The lowest energy per electron in the attractive Hubbard model on the triangular lattice

Spin-½ electrons move on an infinite two-dimensional lattice. The bond vectors, in the lattice basis, are (1,0), (0,1), (1,1). Each site has six bonds.

  H = −Σ_bonds t T_ij + Σ_sites U d_i,

with T_ij = Σ_σ (c†_iσ c_jσ + h.c.), n_i = n_i↑ + n_i↓ and d_i = n_i↑ n_i↓. Here t = 1 and U = −4. What is the least x = x_c for which H + xN ≥ 0 at every electron number N? Then −x_c is the infimum of the energy per electron.

Bounds are rounded outwards (lower ones down, upper ones up), and Lanczos's values of Δ up; a tiny safety margin can shift even round values. Percentages come from the printed bounds.

A lower bound on x_c. A pair of energy Δ shows that x_c ≥ −Δ/2. The one-electron band is ε = −2 cos k₁ − 2 cos k₂ − 2 cos(k₁ + k₂). Apply c†_i↑ c†_i↓, summed over the cells R with phase exp(ik·R) at k = (0, 0), to the empty lattice. Lanczos's recursion from this state has the diagonal elements −4, −4, −3.2, −1884/655, ≈−2.8759 and squared couplings 24, 20, 20.96, ≈21.368. Numbers marked ≈ are rounded from exact fractions, which the later steps use. Two vectors give Δ = −4 − √(0 + 24) ≤ −8.8989, and further ones −10.4651, −11.1074 and −11.4280.
A larger basis has every configuration, up to translation, that H reaches in a few steps from a pair within one site. With 127 of them, the lowest Δ is about −11.756 at k = (0, 0), −9.542 at (0, π/2), −5.657 at (0, π), −10.739 at (π/3, −π/3), −8.021 at (2π/3, −2π/3), −4.984 at (2π/3, 2π/3) and −6.116 at (π, π/2). At k = (0, 0) the proved bounds are:
steps | configurations | x_c is at least
1 | 7 | 4.4494
2 | 19 | 5.2749
3 | 37 | 5.5950
4 | 61 | 5.7466
6 | 127 | 5.8780
9 | 271 | 5.9458
12 | 469 | 5.9711
One electron at k = (0, 0) has energy at most −6.0000, so x_c ≥ 6, which is better.

An upper bound. Spread the terms of one cell of H + xN over equivalent places in a cluster operator h. The whole is then a positive sum of symmetric copies of h, so if the empty state is lowest in each, it is an exact ground state. The table has the least x for which this was proved, with each type of term's total shared equally and with the shares optimized. Sites are named by position, so 10 is the site at (1,0).
row | sites | bonds | equal weights | optimized | excess over 6 | seconds
(a) | 00 01 | 1 | 7.083 | 7.083 | 18% | <0.1
(b) | 00 01 11 | 3 | 6.773 | 6.773 | 13% | <0.1
(c) | 00 01 10 11 | 5 | 6.785 | 6.606 | 10% | <0.1
(d) | 00 01 02 11 12 | 7 | 6.846 | 6.501 | 8.4% | 0.1
(e) | 00 01 02 11 12 22 | 9 | 6.972 | 6.431 | 7.2% | 0.2
(f) | 00 01 10 11 12 21 | 9 | 6.952 | 6.427 | 7.1% | 0.3
(g) | 00 01 10 11 12 21 22 | 12 | 6.831 | 6.373 | 6.2% | 0.7

Row (a), with sites numbered from 1 as listed, has bonds 12. At x = 7.09, take
  h = −3 T_12 − 4(d_1 + d_2)/2 + 7.09(n_1 + n_2)/2.
With 1, 2, … electrons the lowest levels are all positive: about 0.55, 0.007, 5.64, 10.18. So x_c ≤ 7.09. The table's 7.083 has a separate certificate, not shown, with less rounded coefficients.

Row (b) has bonds 12 13 23. At x = 6.78, take
  h = −3(T_12 + T_13 + T_23)/3 − 4(d_1 + d_2 + d_3)/3 + 6.78(n_1 + n_2 + n_3)/3.
The levels are all positive: about 0.26, 0.005, 2.80, 4.76, 7.63, 9.56. So x_c ≤ 6.78. The table's 6.773 has a separate certificate.

Row (d) has bonds 12 14 23 24 25 35 45. At x = 6.51, take
  h = −1.496(T_12 + T_23)/2 − 0.002(T_14 + T_35)/2 − 1.5(T_24 + T_25)/2 − 0.002 T_45 − 0.748(d_1 + d_3)/2 − 2.496 d_2 − 0.756(d_4 + d_5)/2 + 1.501(n_1 + n_3)/2 + 3.497 n_2 + 1.512(n_4 + n_5)/2.
The levels are all positive: about 0.09, 0.004, 0.67, 1.08, 1.74, 2.15, 2.84, 3.24, 6.80, 9.02. So x_c ≤ 6.51. The table's 6.501 has a separate certificate.

Row (e) has bonds 12 14 23 24 25 35 45 46 56. At x = 6.44, take
  h = −1.5(T_12 + T_14 + T_23 + T_35 + T_46 + T_56)/6 − 1.5(T_24 + T_25 + T_45)/3 − 0.684(d_1 + d_3 + d_6)/3 − 3.316(d_2 + d_4 + d_5)/3 + 1.455(n_1 + n_3 + n_6)/3 + 4.985(n_2 + n_4 + n_5)/3.
The levels are all positive: about 0.07, 0.003, 0.40, 0.66, 1.07, 1.33, 2.21, 2.92, 4.71, 5.87, 7.75, 8.88. So x_c ≤ 6.44. The table's 6.431 has a separate certificate.

Row (g) is best, and equal weights reach only 6.773. Result: 6 ≤ x_c ≤ 6.373. So no larger complex can lie more than 0.373 per electron below the best of the trial states. The upper bound comes from row (g), by a separate certificate that is not shown.